Three lower bounds compared for a Hulthén potential with exponential terms

(a) A particle in three dimensions has H = −∇² + V with V = −4/(e^r − 1) − 16e^(−r) − 10e^(−2r) (ħ²/2m = 1). E₀ is its lowest energy. Bound E₀ by a solvable potential, by a factorization and by Temple's inequality.
(b) As in (a), with V = −16/(e^r − 1) − 16e^(−r) − 10e^(−2r).

Bounds are rounded outwards (lower ones down, upper ones up), and energy variances are rounded up. Gaps, percentages and ratios of misses come from the rounded numbers as printed.

(a) The ground state has no node, so work among s states. On u = rψ, with u(0) = 0, H acts as −u″ + Vu. Put z = 1 − e^(−r) ∈ (0, 1), so that z′ = 1 − z and V = −4/z − 22 + 36z − 10z².

The Hulthén potential V₀ = −7/z has levels eₙ = −(7 + (n + 1)²)²/(2n + 2)² while (n + 1)² < 7, and a continuum from −7. Since
  z(V − V₀ + 13/6) = 3 − 119z/6 + 36z² − 10z³ = (z − 1/3)²(479/24 − 10z) + (75/8)(z − 13/45)² ≥ 0
min–max gives E₀ ≥ −16 − 13/6 = −109/6.

For real W(r), integrating ‖u′ + Wu‖² by parts gives H = A†A + U, with A = d/dr + W and U = V + W′ − W² (it is enough to treat u that vanish near r = 0). As A†A ≥ 0, E₀ ≥ inf U, and a number lies under U if the difference can be written with no negative term. With W = a/z + b + kz, U = −(a² + a)/z² + (−2ab + a − 4)/z − 2ak − b² + k − 22 + (−2bk − k + 36)z − (k² + 10)z², and inf U is largest near a = −1.00, b = 2.95 and k = 2.09. For W = −1/z + 3 + 2z,
  W′ = 1/z² − 1/z + 2 − 2z and W² = 1/z² − 6/z + 5 + 12z + 4z²
  U = 1/z − 25 + 22z − 14z²
  z(U + 33/2) = 1 − 17z/2 + 22z² − 14z³ = (z − 1/4)²(119/8 − 14z) + (1/8)(z − 3/4)² ≥ 0
so E₀ ≥ −33/2 = −16.5.

Let E₁ be the bottom of the rest of the spectrum in this sector. The Hulthén potential V₀ = −11/z has levels eₙ = −(11 + (n + 1)²)²/(2n + 2)² while (n + 1)² < 11, and a continuum from −11. Since
  z(V − V₀ − 37/5) = 7 − 147z/5 + 36z² − 10z³ = (z − 11/20)²(155/8 − 10z) + (45/8)(z − 9/20)² ≥ 0
min–max gives E₁ ≥ −225/16 + 37/5 = −533/80 > −7. If E₁ ≥ ρ, then (H − E₀)(H − ρ) ≥ 0, so a state of mean energy η < ρ and variance σ² gives Temple's bounds η − σ²/(ρ − η) ≤ E₀ ≤ η.

For u = φ = z e^(−2r), (H + 31)u = (1/z + 36z − 10z²)φ. Averaging over the normalized φ², ⟨zⁿ⁺¹⟩/⟨zⁿ⟩ = (n + 3)/(n + 7), so ⟨1/z²⟩ = 15, ⟨1/z⟩ = 3, ⟨z⟩ = 3/7, ⟨z²⟩ = 3/14, ⟨z³⟩ = 5/42 and ⟨z⁴⟩ = 1/14. Then
  (u, (H + 31)u) = ⟨1/z + 36z − 10z²⟩ = 3 + 108/7 − 15/7 = 114/7
  ‖(H + 31)u‖² = ⟨1/z² + 72 − 20z + 1296z² − 720z³ + 100z⁴⟩ = 15 + 72 − 60/7 + 1944/7 − 600/7 + 50/7 = 1943/7
so η = −31 + 114/7 = −103/7 and σ² = 1943/7 − (114/7)² = 605/49. Thus E₀ ≥ −103/7 − (605/49)/(−7 + 103/7) = −881/54 > −16.32.

So −16.32 ≤ E₀ ≤ −14.71, a gap of 10% of the binding energy. Numerically (uncertified) E₀ ≈ −15.653. On the same scale the lower bounds −18.17, −16.50 and −16.32 miss it by 16%, 5.4% and 4.3%, and the upper by 6.0%. Here Temple's inequality comes 0.847/0.667 ≈ 1.3 times closer than the factorization.

(b) Put z = 1 − e^(−r) ∈ (0, 1), so that z′ = 1 − z and V = −16/z − 10 + 36z − 10z².

The Hulthén potential V₀ = −49/(3z) has levels eₙ = −(49/3 + (n + 1)²)²/(2n + 2)² while (n + 1)² < 49/3, and a continuum from −49/3. Since
  z(V − V₀ + 16/5) = 1/3 − 34z/5 + 36z² − 10z³ = (z − 1/10)²(133/4 − 10z) + (3/4)(z − 1/30)² ≥ 0
min–max gives E₀ ≥ −676/9 − 16/5 = −3524/45.

With W = a/z + b + kz, U = −(a² + a)/z² + (−2ab + a − 16)/z − 2ak − b² + k − 10 + (−2bk − k + 36)z − (k² + 10)z², and inf U is largest near a = −1.00, b = 8.57 and k = 1.21. For W = −1/z + 214/25 + 6z/5,
  W′ = 1/z² − 1/z + 6/5 − 6z/5 and W² = 1/z² − 428/(25z) + 44296/625 + 2568z/125 + 36z²/25
  U = 3/(25z) − 49796/625 + 1782z/125 − 286z²/25
  z(U + 463/6) = 3/25 − 9401z/3750 + 1782z²/125 − 286z³/25 = (z − 1/10)²(1496/125 − 286z/25) + 1/3125 + 2z/1875 ≥ 0
so E₀ ≥ −463/6 > −77.16667.

The Hulthén potential V₀ = −19/z has levels eₙ = −(19 + (n + 1)²)²/(2n + 2)² while (n + 1)² < 19, and a continuum from −19. Since
  z(V − V₀ − 82/9) = 3 − 172z/9 + 36z² − 10z³ = (z − 1/3)²(27 − 10z) + 7z²/3 ≥ 0
min–max gives E₁ ≥ −529/16 + 82/9 = −3449/144 > −26.

For u = (1 + z)φ with φ = z e^(−17r/2), (H + 77)u = (3/4 − 29z/4 + 26z² − 10z³)φ. Averaging over the normalized φ², ⟨zⁿ⁺¹⟩/⟨zⁿ⟩ = (n + 3)/(n + 20), so ⟨z⟩ = 3/20, ⟨z²⟩ = 1/35, ⟨z³⟩ = 1/154, ⟨z⁴⟩ = 3/1771, ⟨z⁵⟩ = 1/2024 and ⟨z⁶⟩ = 1/6325. Then
  ‖u‖² = ⟨1 + 2z + z²⟩ = 1 + 3/10 + 1/35 = 93/70
  (u, (H + 77)u) = ⟨3/4 − 13z/2 + 75z²/4 + 16z³ − 10z⁴⟩ = 3/4 − 39/40 + 15/28 + 8/77 − 30/1771 = 2561/6440
  ‖(H + 77)u‖² = ⟨9/16 − 87z/8 + 1465z²/16 − 392z³ + 821z⁴ − 520z⁵ + 100z⁶⟩ = 9/16 − 261/160 + 293/112 − 28/11 + 2463/1771 − 65/253 + 4/253 = 42929/283360
so η = −77 + (2561/6440)/(93/70) = −656251/8556 and σ² = (42929/283360)/(93/70) − (2561/8556)² < 0.0245. Thus E₀ ≥ −656251/8556 − 0.0245/(−26 + 656251/8556) > −76.70117.

So −76.70117 ≤ E₀ ≤ −76.70067, a gap of 0.00065% of the binding energy. Numerically (uncertified) E₀ ≈ −76.700965. On the same scale the lower bounds −78.31112, −77.16667 and −76.70117 miss it by 2.1%, 0.61% and 0.00027%, and the upper by 0.00038%. Here Temple's inequality comes 0.465705/0.000205 ≈ 2272 times closer than the factorization.